A moment hierarchy for spins 1 on a polyhedron of 4 quadrilaterals and 16 pentagons

All 30 sites have spin s = 1. H = Σ J Sᵢ·Sⱼ over 48 bonds:
J = 1 on the path 1–2–…–30, 1–13, 1–24, 2–6, 3–12, 4–10, 5–8, 6–23, 7–21, 8–19, 9–18, 11–17, 12–15, 14–25, 14–27, 16–28, 18–29, 20–30, 22–26, 26–30
It has 2.1×10¹⁴ states and 8 site symmetries. Enclose its ground-state energy E₀.

Bounds are rounded outwards (lower ones down, upper ones up). Gaps and percentages come from the printed bounds.

Luttinger–Tisza. As a matrix, J + diag(μ) ⪰ 0 for μ = 2.21 on {1,4,10,16,20,21,24,28}, 2.25 on {2,3,11,17,22,23,29,30}, 2.45 on {5,7,9,13,15,19,25,27}, 3.07 on {6,12,18,26} and 3.7 on {8,14}. Then H + ½Σ μSᵢ² is a sum of squares, and E₀ ≥ −½Σ μ s(s+1) = −½(8×2.21×2 + 8×2.25×2 + 8×2.45×2 + 4×3.07×2 + 2×3.7×2) ≥ −74.960. With s² instead, unentangled states have ⟨H⟩ ≥ −37.480.

Or split H into solvable pieces and their symmetry images, and add up the minima. S(A) sums the spins on the sites A:
  0.5 S₆·S(2,5,7,23) ≥ −0.5×1×(4 + 1) = −2.5; likewise S₁₂·S(3,11,13,15), S₁₈·S(9,17,19,29) and S₂₆·S(22,25,27,30)
  0.5 S₈·S(5,7,9,19) ≥ −0.5×1×(4 + 1) = −2.5; likewise S₁₄·S(13,15,25,27)
  0.5 S₁·S(2,13,24) ≥ −0.5×1×(3 + 1) = −2 [8 images]
  0.5 S₂·S(1,3,6) ≥ −0.5×1×(3 + 1) = −2 [8 images]
  0.5 S₅·S(4,6,8) ≥ −0.5×1×(3 + 1) = −2 [8 images]
Pairs in several pieces get their full J: 2×0.5 = 1 on 1–2, 1–13, 1–24, 2–3, 2–6, 5–6, 5–8 (and pairs equivalent by symmetry). So E₀ ≥ −4×2.5 − 2×2.5 − 8×2 − 8×2 − 8×2 = −63. Luttinger–Tisza's optimum would make 0.5 S₈·S(5,7,9,19) ≈ −3.7, below its minimum.

Singlets on 1–13, 2–3, 4–5, 6–23, 7–21, 8–19, 9–10, 11–17, 12–15, 14–27, 16–28, 18–29, 20–30, 22–26, 24–25 give E₀ ≤ −15×2 = −30.

Matrix-product states of spin 0 keeping 10, 30, 100 and 300 multiplets (87 s) certify E₀ ≤ −45.849, −47.597, −48.413 and −48.688. From below, minimize ⟨H⟩ over moments that obey ⟨O†O⟩ ≥ 0 for O in a growing span of operators, and two commutator conditions that any ground state meets. Quadratics are Sᵢ·Sⱼ, Sᵢ×Sⱼ and the symmetric traceless tensors SᵢᵃSⱼᵇ (also with i = j). Gaps are relative to the best trial energy, −48.688:
  the identity and the 30 spins, which is Luttinger–Tisza with the best μ (65 moments, <0.1 s): E₀ ≥ −74.939, gap 54%
  + quadratics on the 48 bonds (735 moments, 0.3 s): E₀ ≥ −53.224, gap 9.3%
  + ⟨[H, Sᵢ·Sⱼ×Sₖ]⟩ = 0 on connected sites, where it needs no new moments (735 moments, 0.3 s): no equation qualifies yet, so no gain
  + ⟨[O†, [H, O]]⟩ ≥ 0 on bonds (753 moments, 0.5 s): no gain at this precision
So −1.7742 ≤ E₀/30 ≤ −1.6229. Entanglement gains at least −37.48 + 48.688 = 11.208, and the enclosure's width, 4.536, is 40% of that.

The quadratics gain 21.715 in reaching −53.224. That bound falls to −59.055 (27% of the gain lost) without Sᵢ·Sⱼ, falls to −73.766 (95% of the gain lost) without Sᵢ×Sⱼ and barely changes without the tensors.

Uncertified mean ⟨Sᵢ·Sⱼ⟩ in the last relaxation (trial state in brackets), for 68 of the 435 pairs:
  distance 1: −1.178 (−1.050) on 8 pairs like 1–2, −1.075 (−0.881) on 8 pairs like 1–13, −1.095 (−1.092) on 4 pairs like 1–24, −1.191 (−1.302) on 4 pairs like 2–3, −0.927 (−0.682) on 8 pairs like 2–6, −1.185 (−1.190) on 8 pairs like 5–6, −1.145 (−1.085) on 8 pairs like 5–8
  distance 2: 0.466 (0.545) on 8 pairs like 1–3
  distance 3: −0.362 (−0.531) on 4 pairs like 1–4
  distance 4: 0.222 (0.076) on 8 pairs like 1–8
The pieces' gap of 29% arises as the trial state's unrounded correlations give 0.5 S₆·S(2,5,7,23) ≈ −1.87 against −2.5, 0.5 S₈·S(5,7,9,19) ≈ −2.17 against −2.5, 0.5 S₁·S(2,13,24) ≈ −1.51 against −2, 0.5 S₂·S(1,3,6) ≈ −1.52 against −2 and 0.5 S₅·S(4,6,8) ≈ −1.58 against −2.

With ⟨H⟩ at most the trial energy, quadratics and commutators certify that in any ground state ⟨Sᵢ·Sⱼ⟩, averaged over the 8 pairs like 2–6, is in [−1.505, 0.17], which leaves its sign open. Likewise S(S+1) ≤ 141.4, so the total spin is at most 11.